Cutting p-divinylbenzene into fragments: lower bounds in the Hubbard model

The molecule is C₁₀H₁₀, with the SMILES C=Cc1ccc(C=C)cc1. Its 10 carbons, numbered in that order, have one π orbital each, and the 10 bonds are 1–2–…–8, 9–10, 3–10 and 6–9. The Hamiltonian is H = −t Σ hᵢⱼ + U Σ nᵢ↑nᵢ↓, where hᵢⱼ = Σσ (c†ᵢσ cⱼσ + h.c.) hops along a bond. Here t = 1 and U = 8, so energies are in units of t.

We bound E₀, the lowest energy of this finite lattice model with 10 π electrons, using interacting pieces of at most six atoms.

Bounds are rounded outwards (lower ones down, upper ones up). Gaps and percentages come from the printed numbers.

From above, the best determinant found, which breaks spin symmetry with |n↑ − n↓| up to 0.97, gives −2.454 and a Lanczos vector of spin 0 over 63,504 determinants gives E₀ ≤ −3.332, with a hopping energy of −6.35. For a lower bound, put xᵢ = nᵢ − 1 and qᵢ = xᵢ²/2. Since Σxᵢ = 0, the on-site terms equal 8Σqᵢ. If H is cut into pieces, E₀ is at least the sum of their lowest eigenvalues, each taken over all electron numbers N and spins S (Anderson's bound).

Start with the stars (an atom and its neighbours). A piece that lies inside a larger one is dropped. Each term is shared equally among those of the eight pieces that contain it. Like pieces share a row.

piece | how many | N, S | energy ≥
−h₁₂ − (1/2)h₂₃ + 8q₁ + 4q₂ + 2q₃ | 2 | 3, 1/2 | −0.71153
−(1/2)(h₂₃ + h₃₄ + h₃,₁₀) + 4q₂ + 2q₃ + (8/3)(q₄ + q₁₀) | 2 | 4, 1 | −0.68211
−(1/2)(h₃₄ + h₄₅) + 2q₃ + (8/3)(q₄ + q₅) | 4 | 3, 1/2 | −0.52816

So E₀ ≥ −2×0.71153 − 2×0.68211 − 4×0.52816 = −4.89992. The pieces' ground states disagree: ⟨h₃₄⟩ is 0.87 in {2, 3, 4, 10} but 1.03 in {3, 4, 5} (the symmetry-averaged trial state has 0.62), and ⟨q₃⟩ is 0.020 in {1, 2, 3} but 0.094 in {2, 3, 4, 10} (the trial state has 0.048). Moving a little of a term to the piece where it contributes the higher energy raises the sum.

The next table tunes the shares, then adds a free-electron piece that spans the whole graph (its minimum is −Σ|one-electron levels|), and then lets overlapping pieces trade terms Sᵢ·Sⱼ, xᵢxⱼ and longer hops that cancel in the sum. A linking piece is a bond that those rings miss, with its neighbours if that makes at most six.

pieces | how many | atoms in each | equal | tuned | free piece | trades | gap/hopping energy | seconds
bonds | 10 | 2 | −8.489 | −8.285 | −7.878 | −7.878 | 72% | 0.7
stars | 8 | 3–4 | −4.900 | −3.928 | −3.928 | −3.887 | 8.7% | 1.3
connected triples | 12 | 3 | −5.452 | −4.371 | −4.371 | −4.339 | 16% | 1.5
hexagons with linking pieces | 3 | 5–6 | −4.209 | −3.586 | −3.586 | −3.520 | 3.0% | 5.1
connected sets of four | 16 | 4 | −5.109 | −3.802 | −3.802 | −3.697 | 5.7% | 4.0
bonds with all their neighbours | 8 | 4–5 | −4.809 | −3.666 | −3.666 | −3.589 | 4.0% | 3.3

For the hexagons with linking pieces, the three steps remove 71%, 0% and 8% of the equal shares' gap.

Here is a whole certificate on the hexagons with linking pieces, with the shares from the column “trades” rounded. One piece is left with no terms. Copies are images under the symmetries of H. A piece's slack is its mean in the symmetry-averaged trial state less its bound.

piece | copies | N, S | energy ≥ | slack
−(h₁₂ + h₂₃) − 0.4(h₃₄ + h₃,₁₀) + 8(q₁ + q₂) + 6.85q₃ + 0.25(q₄ + q₁₀) + 0.4(x₃x₄ + x₃x₁₀) − 0.4x₄x₁₀ + 0.1(S₃·S₄ + S₃·S₁₀) + 0.2S₄·S₁₀ | 2 | 5, 1/2 | −1.027 | 0.045
−0.6(h₃₄ + h₃,₁₀ + h₅₆ + h₆₉) − (h₄₅ + h₉,₁₀) + 1.15(q₃ + q₆) + 7.75(q₄ + q₅ + q₉ + q₁₀) − 0.4(x₃x₄ + x₃x₁₀ + x₅x₆ + x₆x₉) + 0.4(x₄x₁₀ + x₅x₉) − 0.1(S₃·S₄ + S₃·S₁₀ + S₅·S₆ + S₆·S₉) − 0.2(S₄·S₁₀ + S₅·S₉) | 1 | 6, 0 | −1.478 | 0.109

So E₀ ≥ −2×1.027 − 1.478 = −3.532. The slacks of all copies add up to 0.199, which is this certificate's gap up to rounding, and 55% of that lies in the piece on {3, 4, 5, 6, 9, 10}. The best entry in the table of all the cuts gives −3.520 ≤ E₀ ≤ −3.332.